Bose–Bose mixture on the triangular superlattice at filling 1/2 + 1/2

Each site of the infinite triangular superlattice (a triangular lattice with A on one of its three sublattices and B on the others) holds any number of bosons a and b, with n = n_a + n_b. An A site (1/3 of all) has 6 AB bonds, and a B site has 3 AB bonds and 3 BB bonds.
H = −Σ_AB K_ij − 2 Σ_BB K_ij + Σ u_i, with K_ij = a_i†a_j + b_i†b_j + h.c. and u = 4n_a(n_a − 1) + 4n_b(n_b − 1) + 4n_a n_b, to which B sites add −3n.
Bound e, the lowest energy per site at mean density ⟨n_a⟩ = 1/2 and ⟨n_b⟩ = 1/2.

Bounds and percentage ranges are rounded outwards (lower ends down, upper ends up). Gaps and other percentages come from the printed numbers.

Anderson's bound writes H as a sum of overlapping cluster Hamiltonians h, each at least its lowest level. A chemical potential handles the density: replacing u by v = u + 6.5n shifts e by 6.5. Each h conserves N = Σ n, so small N can be diagonalized (levels at or near the minimum are rounded down, to certified floors). For the tail of large N, h is bounded by a sum of one-site floors, since ±K_ij ≤ n_i + n_j, and minimizing over the composition gives u ≥ 3n² − 4n before the shift on B.
An AB bond, from A to B, has h = −K₁₂ + (1/6)v₁ + (1/9)v₂. On |0, ab⟩, |b, a⟩, |a, b⟩, |ab, 0⟩ it is [11/9, −1, −1, 0; −1, 53/36, 0, −1; −1, 0, 53/36, −1; 0, −1, −1, 17/6]. For N = 0…3 the lowest levels, with their (N_a, N_b), are 0, −0.322 (1, 0), −0.3894 (1, 1), 0.027 (2, 1). For whole n the floor is 0.5n² − (7/12)n ≥ 0.7n − 47/60 on A and (1/3)n² − (19/18)n ≥ 0.7n − 34/15 on B, so h ≥ 0.7N − 3.05, which is at least −0.25 from N = 4 on.
A BB bond has h = −2K₁₂ + (2/9)(v₁ + v₂). On |a, b⟩, |ab, 0⟩ (symmetrized) it is [14/9, −4; −4, 22/9]. For N = 0…4 the lowest levels, with their (N_a, N_b), are 0, −1.222 (1, 0), −2.0247 (1, 1), −2.021 (2, 1), −1.578 (2, 2). For whole n the floor is (2/3)n² − (19/9)n ≥ 1.2n − 178/45 on each end, so h ≥ 1.2N − 356/45, which is at least −1.9112 from N = 5 on.
So e ≥ −6.5 + 2 × (−0.3894) − 2.0247 ≥ −9.304.

Trial states bound e from above. The best Gutzwiller product of one-site states that was found has probabilities P(0), P(1), … ≈ 0.492, 0.409, 0.091, 0.008, <0.001, … with |⟨a⟩| = 0.54 and |⟨b⟩| = 0.54 on A, and 0.212, 0.458, 0.264, 0.060, 0.006, <0.001, … with |⟨a⟩| = 0.75 and |⟨b⟩| = 0.75 on B. From its unrounded amplitudes, on-site energy −0.3426 and hopping −7.7359 give e ≤ −8.078. Products of clusters of 2 and 1 sites, holding 1/3 of the BB bonds, give −8.094.

In the table, a cluster's bonds first have equal weights within a class, each with its share of its ends. Then each u, n_a, n_b and bond gets its own weight. The chemical potential is optimized for every entry. Sectors up to the listed N are certified one by one, on symmetric states, which hold the lowest level by Perron–Frobenius. An asterisk means that the tail's floor is reached, so a higher N could do better. Gaps from the reweighted bounds to −8.094 are relative to T = 7.73, the size of the hopping energy in the cluster product.
clusters | sites | N ≤ | states in the largest sector | e ≥ (equal) | e ≥ (reweighted) | gap | seconds
bonds | 2, 2 | 18 | 100 | −9.303 | −9.199* | 14% | 3
pairs of adjacent bonds of one class | 3, 3, 3 | 10 | 225 | −8.993 | −8.818 | 9.4% | 4
triangles | 3 | 8 | 117 | −8.904 | −8.904 | 10% | 0.2
two triangles on one bond | 4, 4 | 10 | 1640 | −8.733 | −8.685 | 7.6% | 4

Once averaged over the lattice's symmetries, a state has the same ⟨n⟩, ⟨u⟩ and ⟨K⟩ throughout each class, and reweighting exploits that. The optimum of the equally weighted two triangles on one bond has these uncertified averages (leaving out a cluster whose bonds' best weights are nearly 0, where any missing share lies):
part | averages | its best share of the class's u or K
α: 1 A site of degree 3 | ⟨n⟩ = 0.53, ⟨u⟩ = 0.36 | 0.99
β: 1 B site of degree 3 | ⟨n⟩ = 1.19, ⟨u⟩ = −1.36 | 0.60
γ: 2 B sites of degree 2 | ⟨n⟩ = 1.14, ⟨u⟩ = −1.56 | 0.40
1 AB bond α–β | ⟨K⟩ = 1.55 | 0.57
2 AB bonds α–γ | ⟨K⟩ = 1.52 | 0.42
2 BB bonds β–γ | ⟨K⟩ = 2.26 | 1.00
After reweighting, ⟨u⟩ = 0.50 on A sites, ⟨u⟩ = −1.38 on B sites, ⟨K⟩ = 1.66 on AB bonds and ⟨K⟩ = 2.30 on BB bonds. Leaving the weights of n, of u or of the bonds unoptimized gives −8.710, −8.714 or −8.711. With all weights free, also making equivalent sites agree on every P(n) up to n = 4 adds nothing visible. Thus −8.685 ≤ e ≤ −8.094, and the Gutzwiller bound is too high by 0.20% to 7.9% of T.

With the hopping scaled by s, using reweighted pairs of adjacent bonds of one class:
s | e ≥ | Gutzwiller e ≤
1/4 | −3.129 | −2.736
1/2 | −4.921 | −4.345
3/4 | −6.844 | −6.169
5/4 | −10.817 (limited by the tail) | −10.029
3/2 | −12.830 | −12.006
2 | −16.879 | −16.002
As e is concave in s, the true hopping energy at s = 1 is at least (−16.879 + 8.094)/1 = −8.785 and at most (−8.094 + 3.129)/0.75 = −6.62.